Cutting a nine-site piece of the triangular lattice into fragments: lower bounds in the Hubbard model

The sites, with one orbital each, lie on a triangular grid:

   1   2
 3       4   5
   6   7   8
         9

The 12 nearest-neighbour bonds are 1–2, 4–5, 6–7–8–9, 1–3, 2–4, 3–6, 4–7, 4–8, 5–8 and 7–9. The Hamiltonian is H = −t Σ hᵢⱼ + U Σ nᵢ↑nᵢ↓, where hᵢⱼ = Σσ (c†ᵢσ cⱼσ + h.c.) hops along a bond. Here t = 1 and U = 4, so energies are in units of t.

We bound E₀, the lowest energy of this finite lattice model with eight electrons, using interacting pieces of at most five sites.

Bounds are rounded outwards (lower ones down, upper ones up), unless marked “about”. Gaps and percentages come from the printed numbers.

From above, the best determinant found, which breaks spin symmetry with |n↑ − n↓| up to 0.76, gives −6.569 and a Lanczos vector of spin 0 over 15,876 determinants gives E₀ ≤ −7.587, with a hopping energy of −10.5. For a lower bound, put xᵢ = nᵢ − 1 and qᵢ = xᵢ²/2. Since Σxᵢ = −1, the on-site terms equal 4Σqᵢ − 2, and any multiple μ(Σxᵢ + 1) can be subtracted. If H is cut into pieces, E₀ is at least the sum of their lowest eigenvalues, each taken over all electron numbers N and spins S (Anderson's bound).

Start with the stars (a site and its neighbours). A piece that lies inside a larger one is dropped. Each term is shared equally among those of the seven pieces that contain it. Here μ = −0.6, which leaves a constant of −1.4. Like pieces share a row.

piece | how many | N, S | energy ≥
−0.5(h₁₂ + h₁₃) + (4/3)(q₁ + q₂ + q₃) + 0.2(x₁ + x₂ + x₃) | 2 | 3, 1/2 | −0.794
−0.5(h₁₂ + h₂₄) + (4/3)(q₁ + q₂) + q₄ + 0.2(x₁ + x₂) + 0.15x₄ | 2 | 3, 1/2 | −0.826
−0.5(h₂₄ + h₄₅ + h₅₈) − (1/3)(h₄₇ + h₄₈ + h₇₈) + (4/3)(q₂ + q₈) + q₄ + q₇ + 2q₅ + 0.2(x₂ + x₈) + 0.15(x₄ + x₇) + 0.3x₅ | 2 | 5, 1/2 | −1.458
−0.5(h₄₅ + h₅₈ + h₇₉ + h₈₉) − (1/3)(h₄₇ + h₄₈ + h₇₈) + q₄ + q₇ + 2(q₅ + q₉) + (4/3)q₈ + 0.15(x₄ + x₇) + 0.3(x₅ + x₉) + 0.2x₈ | 1 | 4, 0 | −1.823

So E₀ ≥ −1.4 − 2×0.794 − 2×0.826 − 2×1.458 − 1.823 = −9.379. The pieces' ground states disagree: ⟨h₄₅⟩ is 0.63 in {2, 4, 5, 7, 8} but 1.40 in {4, 5, 7, 8, 9} (the symmetry-averaged trial state has 1.07), and ⟨q₈⟩ is 0.126 in {2, 4, 5, 7, 8} but 0.243 in {4, 5, 7, 8, 9} (the trial state has 0.223). Moving a little of a term to the piece where it contributes the higher energy raises the sum.

The next table tunes the shares, then adds a free-electron piece that spans the whole graph (its minimum is −Σ|one-electron levels|), and then lets overlapping pieces trade terms Sᵢ·Sⱼ, xᵢxⱼ and longer hops that cancel in the sum. Each entry has its own tuned μ.

pieces | how many | sites in each | equal | tuned | free piece | trades | gap/hopping energy | seconds
bonds | 12 | 2 | −16.50 | −16.25 | −10.89 | −10.89 | 31% | 0.6
stars | 7 | 3–5 | −9.28 | −8.56 | −8.56 | −8.48 | 8.5% | 2.0
connected triples | 18 | 3 | −12.07 | −10.50 | −9.64 | −9.37 | 17% | 2.0
connected sets of four | 25 | 4 | −11.29 | −8.91 | −8.89 | −8.58 | 9.5% | 6.7

For the stars, the three steps remove 43%, 0% and 5% of the equal shares' gap. Without the free piece, the tuned bonds do worse than simply dropping U, which gives about −12.40.

Here is a whole certificate on the stars, with the shares from the column “tuned” rounded. Here μ = −0.6, which leaves a constant of −1.4. Copies are images under the symmetry (1↔3, 2↔6, 4↔7, 5↔9). A piece's slack is its mean in the symmetry-averaged trial state less its bound.

piece | copies | N, S | energy ≥ | slack
−0.6h₁₂ − 0.5h₁₃ + 3.1q₁ + 0.8q₂ + 0.4q₃ + 0.45x₁ + 0.2x₂ + 0.1x₃ | 2 | 3, 1/2 | −0.826 | 0.145
−0.4h₁₂ − 0.35h₂₄ + 0.5q₁ + 2.3q₂ + 0.15q₄ + 0.05(x₁ + x₄) + 0.25x₂ | 2 | 3, 1/2 | −0.555 | 0.123
−0.65h₂₄ − 0.75h₄₅ − 0.35h₄₇ − 0.45h₄₈ − 0.4h₅₈ − 0.2h₇₈ + 0.9q₂ + 3.4q₄ + 2.2q₅ + 0.8q₈ + 0.15x₂ + 0.6x₄ + 0.35x₅ + 0.05x₈ | 2 | 5, 1/2 | −1.535 | 0.186
−0.25(h₄₅ + h₇₉) − 0.3h₄₇ − 0.35(h₄₈ + h₇₈) − 0.6(h₅₈ + h₈₉) + 0.45(q₄ + q₇) + 1.8(q₅ + q₉) + 2.4q₈ − 0.05(x₄ + x₇) + 0.25(x₅ + x₉) + 0.5x₈ | 1 | 4, 1 | −1.392 | 0.129

So E₀ ≥ −1.4 − 2×0.826 − 2×0.555 − 2×1.535 − 1.392 = −8.624. The slacks of all copies add up to 1.037, which is this certificate's gap, and 36% of that lies in the piece on {2, 4, 5, 7, 8} and its image. The best entry in the table of all the cuts gives −8.48 ≤ E₀ ≤ −7.587.